Vibrational levels v = 0 to 5 of ⁹Be³¹P

The ⁴Σ⁻ state of ⁹Be³¹P, not rotating and with electron spin ignored, is modelled in cm⁻¹ on the whole line by

H = −6.979 d²/dx² + V, V = 12450y² + 1500y³ − 1500y⁴ − 1600y⁵ + 600y⁶, y = 1 − e⁻ˣ < 1.

Here x = 1.7(r − 2.095) for a bond length r in Å, and the reduced mass 6.981 u gives the kinetic coefficient K = 6.979. V was fitted to CCSD(T)/def2-TZVPP energies from 1.77 to 2.63 Å (rms error 8 cm⁻¹ about its unrounded minimum) and made to keep a single well outside that range; the rounded numbers define H.

Enclose the eigenvalues E₀ < … < E₅. Could a single Morse curve have these 6 levels? All claims are about this model, not about experiment.

Bounds, including derived ones and any figure marked "at least", are rounded outwards (lower ones down, upper ones up). Unless stated otherwise, widths and differences come from the printed numbers.

A lower bound on E₅ from a trial function needs one on E₆ first. The Morse curve M = 11400(y + 0.002)² − 1 lies under V, since V − M ≈ 0.9544 − 45.6y + 1050y² + 1500y³ − 1500y⁴ − 1600y⁵ + 600y⁶ is never negative for y ≤ 1 (Sturm's theorem). Its levels, 565.258(v + ½) − 6.979(v + ½)² − 1, are lower bounds by the min–max principle: E₀ ≥ 279.8, E₁ ≥ 831.1, E₂ ≥ 1368.5, E₃ ≥ 1891.9, E₄ ≥ 2401.3, E₅ ≥ 2896.8 and E₆ ≥ 3378.3.

As trial functions take φ_v = exp(−(41.6 − v)x − 41.8e⁻ˣ) L_v^(83.2 − 2v)(83.6e⁻ˣ), with L a Laguerre polynomial. They are the eigenfunctions of a Morse curve close to 12194(y + 0.00718)², and their mean energies ε and variances σ² are rational. Kato's inequalities, ε − σ²/(β − ε) ≤ E_v ≤ ε + σ²/(ε − α) for E_(v−1) ≤ α < ε < β ≤ E_(v+1), pass each level's best bound so far to its neighbour. Going down, the first step is 3024.449 − 841.51/(3378.3 − 3024.449) for E₅. Going up from E₀ ≤ 292.90, the first step is 867.794 + 382.3/574.894 for E₁.

v | ε | σ² | lower | upper
0 | 292.896 | 210.1 | 292.52 | 292.90
1 | 867.794 | 382.3 | 867.11 | 868.46
2 | 1428.578 | 331.8 | 1427.97 | 1429.18
3 | 1975.062 | 324.5 | 1974.45 | 1975.66
4 | 2507.071 | 483.8 | 2506.13 | 2507.99
5 | 3024.449 | 841.51 | 3022.07 | 3026.08

Lehmann's method uses all functions at once: if (H − λ)(H − 3378.3) is negative on a j-dimensional space, at least j levels lie between λ and 3378.3, and as at most 6 lie below that, E_(6−j) > λ. Take exp(−(36.6 + k)x − 41.8e⁻ˣ) for k = 0, …, N − 1, which span φ₀ to φ₅ at N = 6. With Ritz values from above, the widths, in parts per million of the fundamental (575.3 cm⁻¹), are as follows. The first row is the table above, and the others are taken before rounding. Only the first row's time includes optimizing the exponents.

functions | E₀ | E₁ | E₂ | E₃ | E₄ | E₅ | time
one each | 660 | 2300 | 2100 | 2100 | 3200 | 7000 | 600 ms
N = 6 | 0.23 | 9.1 | 90 | 290 | 770 | 3500 | 9 ms
N = 10 | <0.001 | <0.001 | 0.0014 | 0.0073 | 0.30 | 68 | 10 ms
N = 14 | <0.001 | <0.001 | <0.001 | <0.001 | <0.001 | 0.0043 | 10 ms

Combining the same 6 functions divides the width by 2900 for E₀, and by 2.0 for E₅. For v = 1 and 2, ε is provably below E_v (by up to 0.084), so the mean alone would have been a false upper bound. The best of these enclosures for ⁹Be³¹P, rounded outwards, are:

v | E_v | E_v − 2E_(v−1) + E_(v−2)
0 | [292.57083, 292.57084] | –
1 | [867.82160, 867.82161] | –
2 | [1428.66204, 1428.66205] | [−14.41035, −14.41031]
3 | [1975.02439, 1975.02440] | [−14.47811, −14.47807]
4 | [2506.82691, 2506.82692] | [−14.55985, −14.55981]
5 | [3023.97576, 3023.97578] | [−14.65369, −14.65364]

A Morse spectrum has equal second differences, so these levels are not one. Extrapolating it from the lowest three gives 10E₂ − 15E₁ + 6E₀ for v = 5. That lies in [3024.72123, 3024.72154], and is too high by at least 0.74 cm⁻¹.

Gaps and ratios use the printed bounds unless stated. Intermediate decimals and uncertified values are each rounded from full precision.